The ground-state spin of Ni₈Cu₄ as a 12-site fragment of the body-centred cubic lattice

Sites 1, 2, 3, 5, 8, 10, 11, 12 are Ni²⁺ (s = 1); sites 4, 6, 7, 9 are Cu²⁺ (s = 1/2). H = Σ J Sᵢ·Sⱼ over 18 bonds (model values, cm⁻¹):
J = 60 on 1–4, 3–6, 5–6, 7–8, 7–10, 9–12
J = 40 on 2–4, 3–7, 4–7, 5–7, 6–8, 6–9, 6–10, 9–11
J = −8 on 2–3, 2–5, 8–11, 10–11
Without diagonalizing, which total spin from 0 to 10 has the least energy E(S)? M is the total Sᶻ.

Bounds are rounded outwards (lower ones down, upper ones up). Differences and the percentage come from the printed bounds.

Lieb–Mattis fails on the loop 2–3–7–4–2, with its 3 antiferromagnetic bonds. A best collinear state turns 4, 6, 7, 9 down and frustrates 4–7, 6–9, for an energy −352 + 2×20 = −312 and |M| = 6.

S(A) sums the spins on the sites A, and a ⊗ b → c gives the sizes of two spins and of their sum. In a coupled state Sᵢ acts as gᵢS(A) (projection theorem), with g = 1 at first. Joining A to B adds the energy K times the product S(A)·S(B), where K = Σ J gᵢgⱼ over the bonds between them:
  Align S(1,2) to 2: g = 1/2.
  Align S(3,5,8,10) to 4: g = 1/4.
  Align S(6,7) to 1: g = 1/2.
  Align S(11,12) to 2: g = 1/2.
  S₉ with S(11,12), 1/2 ⊗ 2 → 3/2: product (3.75 − 0.75 − 6)/2 = −1.5, K = 40×(1/2) + 60×(1/2) = 50, energy −75; g scales by (0.75 − 1.5)/3.75 = −1/5 and 6/5.
  S(3,5,8,10) with S(6,7), 4 ⊗ 1 → 3: product (12 − 20 − 2)/2 = −5, K = 4×60×(1/4)×(1/2) + 4×40×(1/4)×(1/2) = 50, energy −250; g scales by (20 − 5)/12 = 5/4 and −1/4.
  S(3,5,6,7,8,10) with S(9,11,12), 3 ⊗ 3/2 → 9/2: product (24.75 − 12 − 3.75)/2 = 4.5, K = 40×(−1/5)×(−1/8) − 2×8×(5/16)×(3/5) = −2, energy −9; g scales by (12 + 4.5)/24.75 = 2/3 and 1/3.
  S(1,2) with S₄, 2 ⊗ 1/2 → 3/2: product (3.75 − 6 − 0.75)/2 = −1.5, K = 60×(1/2) + 40×(1/2) = 50, energy −75; g scales by (6 − 1.5)/3.75 = 6/5 and −1/5.
  S(1,2,4) with S(3,5…12), 3/2 ⊗ 9/2 → 6: product (42 − 3.75 − 24.75)/2 = 6.75, K = −2×8×(5/24)×(3/5) + 40×(−1/5)×(−1/12) = −4/3, energy −9.
So min E ≤ −2×75 − 250 − 2×9 = −418, with S = 6. A matrix-product state certifies E(6) ≤ −425.93. Any sector with a lower bound above that is out.

Split H − 130M into solvable pieces, whose minima add up to a lower bound. M′ is a piece's own M:
  20 S₁·S₄ − 30M′ is least at 1 ⊗ 1/2 → 1/2: 20×(−1) − 30×(1/2) = −35; likewise S₉·S₁₂
  −8 S₂·S₃ is least at 1 ⊗ 1 → 2: 8×(−1) = −8; likewise S₂·S₅, S₈·S₁₁ and S₁₀·S₁₁
  8.75 S₄·S₇ is least at 1/2 ⊗ 1/2 → 0: 8.75×(−0.75) = −6.5625; likewise S₆·S₉
  40 S₄·S(1,2) − 100M′ is least at 1/2 ⊗ 2 → 3/2: 40×(−1.5) − 100×(3/2) = −210; likewise S₉·S(11,12)
  23.75 S₆·S(3,5,9) is least at 1/2 ⊗ 5/2 → 2: 23.75×(−1.75) = −41.5625; likewise S₇·S(4,8,10)
  3.75 S₆·S(3,8,9,10) is least at 1/2 ⊗ 7/2 → 3: 3.75×(−2.25) = −8.4375; likewise S₆·S(5,8,9,10), S₇·S(3,4,5,8) and S₇·S(3,4,5,10)
  32.5 S(6,7)·S(3,5,8,10) − 130M′ is least at 1 ⊗ 4 → 3: 32.5×(−5) − 130×3 = −552.5
Bonds in several pieces get their full J: 40 + 20 = 60 on 1–4; 32.5 + 23.75 + 3.75 = 60 on 3–6; 32.5 + 2×3.75 = 40 on 3–7; 23.75 + 8.75 + 2×3.75 = 40 on 4–7 (and bonds equivalent by symmetry). The pieces' fields total 100 + 30 = 130 on 1, 4, 9, 12; 100 on 2, 11; 130 on 3, 5, 6, 7, 8, 10. The field missing on single spins costs at most 2×30×1 = 60. The sum is −2×35 − 4×8 − 2×6.5625 − 2×210 − 2×41.5625 − 4×8.4375 − 552.5 − 60 = −1264.5, so at M = S, E(S) ≥ −1264.5 + 130S. That reaches −425.93 at S ≈ 6.45, and excludes S ≥ 7.

A moment bound minimizes ⟨H⟩ requiring only ⟨O†O⟩ ≥ 0 for spin polynomials O of a given degree (at degree 3, scalars and vectors on connected sites), and that S² acts as S(S+1) in the moments used. Optimality adds two facts about a sector's lowest state: ⟨[H, Sᵢ·Sⱼ×Sₖ]⟩ = 0, and ⟨[O, [H, O]]⟩ ≥ 0 for O = Σ c Sᵢ·Sⱼ. Certified bounds on E(S) (costs are for S = 6), with a dash where one wasn't run:
S | multiplets | degree 1 (26 moments, <0.1 s) ≥ | degree 2 (562, 0.5 s) ≥ | + optimality (562, 0.8 s) ≥ | + degree 3 (1628, 3 s) ≥ | trial ≤
0 | 1158 | −730.85 | −388.05 | – | – | –
1 | 3023 | −747.79 | −402.52 | – | – | –
2 | 3805 | −755.99 | −412.90 | – | – | –
3 | 3472 | −760.98 | −419.11 | – | – | –
4 | 2488 | −763.01 | −423.27 | – | – | –
5 | 1429 | −761.99 | −425.51 | −425.05 | −424.09 | −423.45
6 | 655 | −758.48 | −426.45 | −426.28 | −425.95 | −425.93
7 | 234 | −751.67 | −324.96 | −321.48 | −316.03 | −315.75
The spins not listed are already excluded.

Degree 1 removes none; degree 2 removes S = 0 to 5. E(6) is enclosed to 0.02 cm⁻¹ (0.0047% of 425.93). So the ground state has S = 6, as the collinear state suggests. The lowest level of another spin lies between −424.09 + 425.93 = 1.84 and −423.45 + 425.95 = 2.5 cm⁻¹ higher.

Uncertified mean ⟨Sᶻᵢ⟩ at M = S = 6 in the last relaxation (trial state in brackets): 0.80 (0.80) on {1,12}, 0.95 (0.95) on {2,11}, 0.93 (0.93) on {3,5,8,10}, −0.25 (−0.25) on {4,9}, −0.36 (−0.36) on {6,7}.